The 4fσ level of CB¹⁰⁺ at R = 0.8 bohr

An electron in ℝ³ has H = −½Δ − 6/r_A − 5/r_B in atomic units, with A and B fixed 0.8 apart. In ξ = (r_A+r_B)/0.8 and η = (r_B−r_A)/0.8, 4fσ has axial angular momentum m = 0, no node in ξ and 3 nodes in η. We enclose the 4fσ eigenvalue E.

Bounds are rounded outwards (lower ones down, upper ones up). Gaps and percentages come from the printed numbers, unless stated otherwise.

At R = 0 the level is the 4f state of charge 11, at −121/32. 1sσ, 2pσ, 3dσ and 4fσ never cross, so at large R they end at −18 (n = 1 on A), −25/2 (n = 1 on B), −9/2 (n = 2 on A) and −25/8 (n = 2 on B), 4fσ with parabolic numbers n₁ = 0, n₂ = 1. The united-atom series −121/32 − (121/336)R² estimates −4.012, without proof.

With E = −(25/8)p², 2r_Ar_B(H−E) splits into
X = −∂(ξ²−1)∂ + p²(ξ²−1) − 8.8ξ on ξ > 1 and Y = −∂(1−η²)∂ + p²(1−η²) − 0.8η on |η| < 1.
Let α be X's lowest eigenvalue, and β Y's fourth. Both grow with p, and they cancel at the p of 4fσ. So any p and λ with α ≥ λ ≥ −β prove E ≥ −(25/8)p², and the reverse inequalities prove the reverse.

For a lower bound take p = 1.145 and λ = −12.6, and put ν = 8.8/2p = 880/229 and x = 2.29(ξ−1). Expand in Laguerre functions, f = e^(−x/2) Σ cₖLₖ(x). X is the diagonal 4.58(k+1/2) − ν(ν−1) − 8.8, plus D†D with D = x d/dx + x/2 − 651/229. D†D is a sum of squares that link neighbouring k. Dropping the squares that reach k ≥ 3 can only lower X + 12.6. It leaves a diagonal tail ≥ 8.90 and this form, exact in the proof and rounded here:
−4.834c₀² − 0.2543c₁² + 4.326c₂² + (2.843c₀ + c₁)² + (1.843c₁ + 2c₂)².
Gaussian elimination, here and below on the exact form, gives the pivots 3.25 (c₀), 1.65 (c₁), 0.108 (c₂). Each negative one counts an eigenvalue under λ, and with no negative pivot, α ≥ −12.6.

On series Σ (2l+1)uₗPₗ(η) of Legendre polynomials, Y − 12.6 has the form Σ [(2l+1)(l²+l−13.4)uₗ² + 0.8(l+1)(uₗ−uₗ₊₁)² + 1.311025(l+1)(l+2)(uₗ−uₗ₊₂)²/(2l+3)]. Dropping the squares that reach l ≥ 7 leaves a tail ≥ 42.6 and this symmetric 7×7 band matrix:
l | diagonal | to l+1 | to l+2 | pivot
0 | −11.73 | −0.8 | −0.8740 | −11.7
1 | −30.23 | −1.6 | −1.573 | −30.2
2 | −29.88 | −2.4 | −2.247 | −29.7
3 | 0.2866 | −3.2 | −2.913 | 0.550
4 | 72.42 | −4 | −3.576 | 55.9
5 | 194.3 | −4.8 | – | 172
6 | 380.2 | – | – | 380
With 3 negative pivots, β ≥ 12.6 and E ≥ −(25/8)(1.145)² ≥ −4.097.

For an upper bound keep every square, but set the coefficients with k ≥ 3 or l ≥ 7 to zero, which can only raise α and β. At p = 1.135, λ = −12.7 and ν = 880/227, X + 12.7 gives
−4.982c₀² − 0.4418c₁² + 4.098c₂² + (2.877c₀ + c₁)² + (1.877c₁ + 2c₂)² + (0.8767c₂)²,
which is about −0.93 at (c₀, c₁, c₂) = (−6, 7, −3), so α < −12.7. Y − 12.7 gives Σ [(2l+1)(l²+l−13.5)uₗ² + 0.8(l+1)(uₗ−uₗ₊₁)² + 1.288225(l+1)(l+2)(uₗ−uₗ₊₂)²/(2l+3)]:
l | diagonal | to l+1 | to l+2 | pivot
0 | −11.84 | −0.8 | −0.8588 | −11.8
1 | −30.55 | −1.6 | −1.546 | −30.5
2 | −30.43 | −2.4 | −2.208 | −30.3
3 | −0.4914 | −3.2 | −2.863 | −0.235
4 | 71.42 | −4 | −3.513 | 111
5 | 197.3 | −4.8 | – | 222
6 | 389.2 | – | – | 389
With 4 negative pivots, β < 12.7 and E < −4.025.

Keeping N Laguerre and L Legendre terms, and tuning p, gives these bounds on E. The spreads are the distances between the two bounds on α, and on β, at the true p.
N | L | α spread | β spread | lower | upper | gap/(−E) | time
0 | 0 | – | – | −7.26 | none | – | 5 ms
2 | 5 | 2 | 0.4 | −4.58 | −3.69 | 22% | 10 ms
3 | 7 | 0.07 | 0.0001 | −4.075 | −4.050 | 0.62% | 10 ms
4 | 7 | 4×10⁻⁵ | 0.0001 | −4.062550 | −4.062484 | 0.0016% | 8 ms
5 | 9 | 9×10⁻⁷ | 8×10⁻⁹ | −4.06249256 | −4.06249222 | 8.4×10⁻⁶% | 7 ms
The first row, with no squares, solves 2p + 4.4/p − 19.36/p² = −2.4. With long cuts but one whole group of squares omitted, the bound is −5.99 without D†D (47% too low), −4.37 without 0.8(1−η) (7.6% too low) and −4.32 without p²(1−η²) (6.3% too low). The estimate −4.012 was 1.2% too high.

Uncertified, the eigenfunctions of X and Y for 4fσ have ⟨ξ⟩ = 2.877, ⟨ξ²⟩ = 9.475, ⟨η⟩ = −0.017 and ⟨η²⟩ = 0.503. So ⟨1/r_A⟩ = (5/2)(2.877 − 0.017)/(9.475 − 0.503) = 0.797, ⟨1/r_B⟩ = (5/2)(2.877 + 0.017)/(9.475 − 0.503) = 0.806. Their unrounded values give ⟨−½Δ⟩ = 4.75 and, by the virial theorem, dE/dR = −0.86.

Changing the number of ξ nodes from 0, cuts that reach a gap of 0.01% before rounding give:
level | ξ, η nodes | p | N | L | E
4fσ | 0, 3 | 1.1 | 4 | 7 | [−4.0626, −4.0624]
5fσ | 1, 3 | 0.91 | 5 | 6 | [−2.5672, −2.5670]
6fσ | 2, 3 | 0.75 | 8 | 6 | [−1.7665, −1.7664]
7fσ | 3, 3 | 0.64 | 14 | 6 | [−1.2891, −1.2889]
8fσ | 4, 3 | 0.56 | 22 | 6 | [−0.98177, −0.98175]
Written as −121/(2(n−δ)²), their midpoints have the quantum defects δ ≈ 0.141, 0.145, 0.148, 0.149 and 0.150.